Frustrating spins 1/2 and 1 on a pair of butterflies linked at the bodies

Sites 1, 2, 5, 6 have spin s = 1; sites 3, 4, 7, 8 have spin s = 1/2. H = Σ J Sᵢ·Sⱼ over 12 bonds:
J = 2 on 1–3, 1–4, 2–3, 2–4, 5–7, 5–8, 6–7, 6–8
J = −1 on 1–5, 2–6
J = x on 1–2, 5–6
As x rises from 0, bound the first point x* at which the ground state's total spin changes.

Bounds are rounded outwards (lower ones down, upper ones up), and the intercepts and slopes of the states' lines are rounded up. Percentages come from the printed bounds.

Write H = A + xB. For x ≤ 0, Lieb–Mattis applies to the sublattices {1,2,5,6} and {3,4,7,8}, of spins 4×1 = 4 and 4×1/2 = 2, so S = 2. Let E be the lowest energy with S = 2, and F that of the other 6 sectors. Certified diagonalization (<0.1 s) gives, at x = 0:
S | multiplets | energy ≥ | slope ⟨B⟩ ≤
0 | 30 | −10.285 | 1.119
1 | 72 | −11.197 | −0.003
2 | 76 | −13.402 | 2.000
3 | 52 | −9.769 | 2.000
4 | 24 | −5.597 | 2.000
5 | 7 | −0.001 | 2.001
The one sector left out has energy ≥ 5.999.

Split B into solvable pieces:
  S₁·S₂ ≥ −1×(1 + 1) = −2; likewise S₅·S₆
So B ≥ −2×2 = −4. By Weyl, F ≥ −11.197 − 4x while E's state at x = 0 gives E ≤ −13.401 + 2x, so x* ≥ 2.204/6 ≥ 0.367.

E and F are concave, so they lie above their chords and below their states' lines ⟨A⟩ + x⟨B⟩. The spin holds while one of E's lines is under F's chords, and has changed once one of F's lines is under E's chords. A coarse scan first finds the spin changed at x = 1.5, so start there.
x = 1.5: E ≥ −10.405 with line −13.395 + 1.995x, and F ≥ −11.739 (S = 0) with line −9.017 − 1.814x.
  −13.401 + 2x minus F's chord is −2.204 at 0 and 1.338 at 1.5, so x* ≥ 1.5×2.204/3.542 ≥ 0.93.
  S = 1's line from x = 0, −11.196 − 0.003x, minus E's chord is 2.206 at 0 and −0.7955 at 1.5, so x* ≤ 1.5×2.206/3.0015 ≤ 1.11.
x = 1: E ≥ −11.403 with line −13.4 + 1.998x, and F ≥ −11.203 (S = 1) with line −11.191 − 0.01x.
  [0, 1] is safe: at worst, at 1, −11.402 < −11.203.
  −13.4 + 1.998x minus F's chord is −0.199 at 1 and 1.336 at 1.5, so x* ≥ 1 + 0.5×0.199/1.535 ≥ 1.064.
  −11.191 − 0.01x minus E's chord is 0.202 at 1 and −0.801 at 1.5, so x* ≤ 1 + 0.5×0.202/1.003 ≤ 1.101.
x = 1.12: E ≥ −11.163 with line −13.399 + 1.998x, and F ≥ −11.204 (S = 1) with line −11.189 − 0.012x.
  −13.4 + 1.998x minus F's chord is −0.199 at 1 and 0.04176 at 1.12, so x* ≥ 1 + 0.12×0.199/0.24076 ≥ 1.0991.
  −11.189 − 0.012x minus E's chord is 0.202 at 1 and −0.03944 at 1.12, so x* ≤ 1 + 0.12×0.202/0.24144 ≤ 1.1004.

So 1.0991 ≤ x* ≤ 1.1004. The width is 0.12% of the lower end, and Weyl's bound reached 33% of that end. To first order in x, S = 1 would cross at (−11.197 + 13.402)/(2 + 0.003) ≈ 1.10. Classical spins start to cant near 1.00. Further diagonalization finds a ground state with S = 1 at x = 1.11; S = 0 at x = 1.5, 2, 3, 5 and 10.